A sum of squares for a cluster–Ising model on an open chain of six sites

Each site has a spin ½ with Pauli matrices X, Y, Z, and a string is a product of these. Enclose the lowest eigenvalue E₀ of
  (a) H = −2X₁Z₂ − 2Z₁X₂Z₃ − 2Z₂X₃Z₄ − 2Z₃X₄Z₅ − 2Z₄X₅Z₆ − 2Z₅X₆ + 3X₁X₂ + 3X₂X₃ + 3X₃X₄ + 3X₄X₅ + 3X₅X₆
  (b) H = −X₁Z₂ − 2Z₁X₂Z₃ − 3Z₂X₃Z₄ − 3Z₃X₄Z₅ − 2Z₄X₅Z₆ − Z₅X₆ − 2X₁X₂ − 2X₂X₃ − 4X₃X₄ − 2X₄X₅ − 2X₅X₆

Bounds are rounded outwards (lower ones down, upper ones up). Unless stated otherwise, percentages come from the rounded numbers as printed.

(a) Giving each term its own lowest eigenvalue, E₀ ≥ −27. The aim is to write the energy as a constant plus squares A†A, whose means cannot be negative. H is unchanged by the site permutation (1 6)(2 5)(3 4). Average the ground state over the group that this generates, and write ≃ between operators that then have equal means. Then H ≃ −4X₁Z₂ − 4Z₁X₂Z₃ − 4Z₂X₃Z₄ + 6X₁X₂ + 6X₂X₃ + 3X₃X₄. In A†A, two strings with real coefficients leave a cross term only if they commute, and a relative factor i reverses that. Take
  A₁ = 6 − 4Z₃X₄Z₅ + 3X₃X₄ − 3X₁X₃
    A₁² = 70 − 48Z₃X₄Z₅ + 36X₃X₄ − 36X₁X₃ − 18X₁X₄ ≃ 70 − 48Z₂X₃Z₄ + 36X₃X₄ − 36X₁X₃ − 18X₁X₄
  A₂ = 6 − 2Z₄X₅Z₆ − 2Z₅X₆ + 3X₄X₅ + 3X₅X₆
    A₂² = 62 − 24Z₄X₅Z₆ − 24Z₅X₆ + 36X₄X₅ + 36X₅X₆ + 8Z₄Y₅Y₆ + 18X₄X₆ ≃ 62 − 24Z₁X₂Z₃ − 24X₁Z₂ + 36X₂X₃ + 36X₁X₂ + 8Y₁Y₂Z₃ + 18X₁X₃
  A₃ = 3X₁ + 2X₄ − 2iZ₁Y₂Z₃
    A₃†A₃ = 17 + 12X₁X₄ − 12Y₁Y₂Z₃
Let W = 3A₁² + 6A₂² + 4A₃†A₃, and compare it with the energy term by term:
operator | coefficient in W | in 36H
X₁Z₂ | 6·(−24) = −144 | −144
Z₁X₂Z₃ | 6·(−24) = −144 | −144
Z₂X₃Z₄ | 3·(−48) = −144 | −144
X₁X₂ | 6·36 = 216 | 216
X₂X₃ | 6·36 = 216 | 216
X₃X₄ | 3·36 = 108 | 108
X₁X₃ | 3·(−36) + 6·18 = 0 | 0
X₁X₄ | 3·(−18) + 4·12 = −6 | 0
Y₁Y₂Z₃ | 6·8 + 4·(−12) = 0 | 0
1 | 3·70 + 6·62 + 4·17 = 650 | 0
So 36H ≃ W − 650 + 6X₁X₄. As ⟨W⟩ ≥ 0 and no string's mean exceeds 1 in size, E₀ ≥ (−650 − 6)/36 = −164/9 ≥ −18.2223.

For an upper bound, start from the uniform mixture with X₁X₂ = X₂X₃ = X₃X₄ = X₄X₅ = X₅X₆ = −1. With c = cos θ and s = sin θ, U = exp(iθG/2) has U†PU = cP + i·sPG if P anticommutes with G. Apply U in turn for
  G = Y₅, c₁ = 24/25, s₁ = −7/25
  G = Y₂, c₂ = 24/25, s₂ = −7/25
  G = X₃Y₄X₅Z₆, c₃ = 24/25, s₃ = −7/25
  G = Y₁Z₃, c₄ = 40/41, s₄ = −9/41
Only products of the fixed strings have nonzero means in the starting state, so ⟨X₁Z₂⟩ = −s₂c₄ = 56/205, ⟨Z₁X₂Z₃⟩ = −c₂s₄ = 216/1025, ⟨Z₂X₃Z₄⟩ = ⟨Z₃X₄Z₅⟩ = 0, ⟨Z₄X₅Z₆⟩ = −s₃ = 7/25, ⟨Z₅X₆⟩ = −s₁ = 7/25, ⟨X₁X₂⟩ = ⟨X₂X₃⟩ = −c₂c₄ = −192/205, ⟨X₃X₄⟩ = −c₃c₄ = −192/205, ⟨X₄X₅⟩ = ⟨X₅X₆⟩ = −c₁c₃ = −576/625. This gives ⟨H⟩ = −2·(56/205) − 2·(216/1025) − 2·(7/25) − 2·(7/25) + 3·(−192/205) + 3·(−192/205) + 3·(−192/205) + 3·(−576/625) + 3·(−576/625) ≤ −16.0466.

Hence −18.2223 ≤ E₀ ≤ −16.0466, a gap of 14% of the trial energy's depth below the spectrum's mean (at 0). Numerically (uncertified) E₀ ≈ −16.8730, so the lower bound has 62% of the slack. Of the unrounded lower bound's slack in the ground state, in shares rounded to add up, the squares in turn hold 52%, 31%, 14%, and the leftover terms 3%.

(b) Term by term, E₀ ≥ −24. Average as before. Then H ≃ −2X₁Z₂ − 4Z₁X₂Z₃ − 6Z₂X₃Z₄ − 4X₁X₂ − 4X₂X₃ − 4X₃X₄. Take
  A₁ = Z₅X₆ − 3X₃X₄ + X₄X₅ + X₅X₆ + iY₁Z₃ − 3iZ₁X₂Y₃X₄
    A₁†A₁ = 22 − 6X₃X₄Z₅X₆ − 6X₃X₅ − 6X₃X₄X₅X₆ − 6Y₁Y₃X₄ − 18Z₁X₂Z₃ + 2X₄X₆ − 6X₁X₂X₃X₄ ≃ 22 − 6X₁Z₂X₃X₄ − 6X₂X₄ − 12X₁X₂X₃X₄ − 6Y₁Y₃X₄ − 18Z₁X₂Z₃ + 2X₁X₃
  A₂ = 3Z₃ − 2iX₂Y₃ − 2X₄X₆
    A₂†A₂ = 17 − 12X₂X₃ − 12Z₃X₄X₆ ≃ 17 − 12X₂X₃ − 12X₁X₃Z₄
  A₃ = 3Z₃X₄Z₅ − 2Z₄X₅Z₆ − 2iX₂Y₃X₄Z₅
    A₃†A₃ = 17 − 12Z₃Y₄Y₅Z₆ − 12X₂X₃ ≃ 17 − 12Z₁Y₂Y₃Z₄ − 12X₂X₃
  A₄ = 6 − X₁Z₂ − Z₁X₂Z₃ − 3Z₂X₃Z₄ − 2X₁X₂ − X₂X₃ − 2X₃X₄ + iY₅ − iZ₄Y₆
    A₄†A₄ = 58 − 12X₁Z₂ − 12Z₁X₂Z₃ − 36Z₂X₃Z₄ − 24X₁X₂ − 12X₂X₃ − 24X₃X₄ + 2Y₁Y₂Z₃ + 6X₁X₃Z₄ + 4X₁Z₂X₃X₄ + 6Z₁Y₂Y₃Z₄ + 4X₁X₃ + 8X₁X₂X₃X₄ + 4X₂X₄ + 4X₃Y₄Y₆ − 2Z₄Y₅Y₆ ≃ 58 − 12X₁Z₂ − 12Z₁X₂Z₃ − 36Z₂X₃Z₄ − 24X₁X₂ − 12X₂X₃ − 24X₃X₄ + 6X₁X₃Z₄ + 4X₁Z₂X₃X₄ + 6Z₁Y₂Y₃Z₄ + 4X₁X₃ + 8X₁X₂X₃X₄ + 4X₂X₄ + 4Y₁Y₃X₄
Let W = 4A₁†A₁ + 3A₂†A₂ + 3A₃†A₃ + 6A₄†A₄:
operator | in W | in 36H
X₁Z₂ | 6·(−12) = −72 | −72
Z₁X₂Z₃ | 4·(−18) + 6·(−12) = −144 | −144
Z₂X₃Z₄ | 6·(−36) = −216 | −216
X₁X₂ | 6·(−24) = −144 | −144
X₂X₃ | 3·(−12) + 3·(−12) + 6·(−12) = −144 | −144
X₃X₄ | 6·(−24) = −144 | −144
X₁Z₂X₃X₄ | 4·(−6) + 6·4 = 0 | 0
X₂X₄ | 4·(−6) + 6·4 = 0 | 0
X₁X₂X₃X₄ | 4·(−12) + 6·8 = 0 | 0
Y₁Y₃X₄ | 4·(−6) + 6·4 = 0 | 0
X₁X₃ | 4·2 + 6·4 = 32 | 0
X₁X₃Z₄ | 3·(−12) + 6·6 = 0 | 0
Z₁Y₂Y₃Z₄ | 3·(−12) + 6·6 = 0 | 0
1 | 4·22 + 3·17 + 3·17 + 6·58 = 538 | 0
So 36H ≃ W − 538 − 32X₁X₃. Thus E₀ ≥ (−538 − 32)/36 = −95/6 ≥ −15.8334.

For an upper bound, start from the state with X₁Z₂ = Z₁X₂Z₃ = Z₂X₃Z₄ = Z₃X₄Z₅ = Z₅X₆ = Z₄X₅Z₆ = 1. Apply U in turn for
  G = Z₂Y₄, c₁ = 12/13, s₁ = −5/13
  G = Y₂, c₂ = 12/13, s₂ = −5/13
  G = Y₅, c₃ = 12/13, s₃ = −5/13
  G = X₁Y₂X₃, c₄ = 40/41, s₄ = −9/41
Then ⟨X₁Z₂⟩ = c₂c₄ = 480/533, ⟨Z₁X₂Z₃⟩ = ⟨Z₂X₃Z₄⟩ = c₁c₂c₄ = 5760/6929, ⟨Z₃X₄Z₅⟩ = c₁c₃c₄ = 5760/6929, ⟨Z₄X₅Z₆⟩ = c₁c₃ = 144/169, ⟨Z₅X₆⟩ = c₃ = 12/13, ⟨X₁X₂⟩ = −s₂c₄ = 200/533, ⟨X₂X₃⟩ = −c₂s₄ = 108/533, ⟨X₃X₄⟩ = −s₁ = 5/13, ⟨X₄X₅⟩ = 0, ⟨X₅X₆⟩ = −s₃ = 5/13. This gives ⟨H⟩ = −480/533 − 2·(5760/6929) − 3·(5760/6929) − 3·(5760/6929) − 2·(144/169) − 12/13 − 2·(200/533) − 2·(108/533) − 4·(5/13) − 2·(5/13) ≤ −13.6415.

Hence −15.8334 ≤ E₀ ≤ −13.6415, a gap of 16% of the trial energy's depth below the spectrum's mean (at 0). Numerically E₀ ≈ −14.5703, so the lower bound has 58% of the slack. The squares hold 12%, 23%, 12%, 21%, and the leftover terms 32%.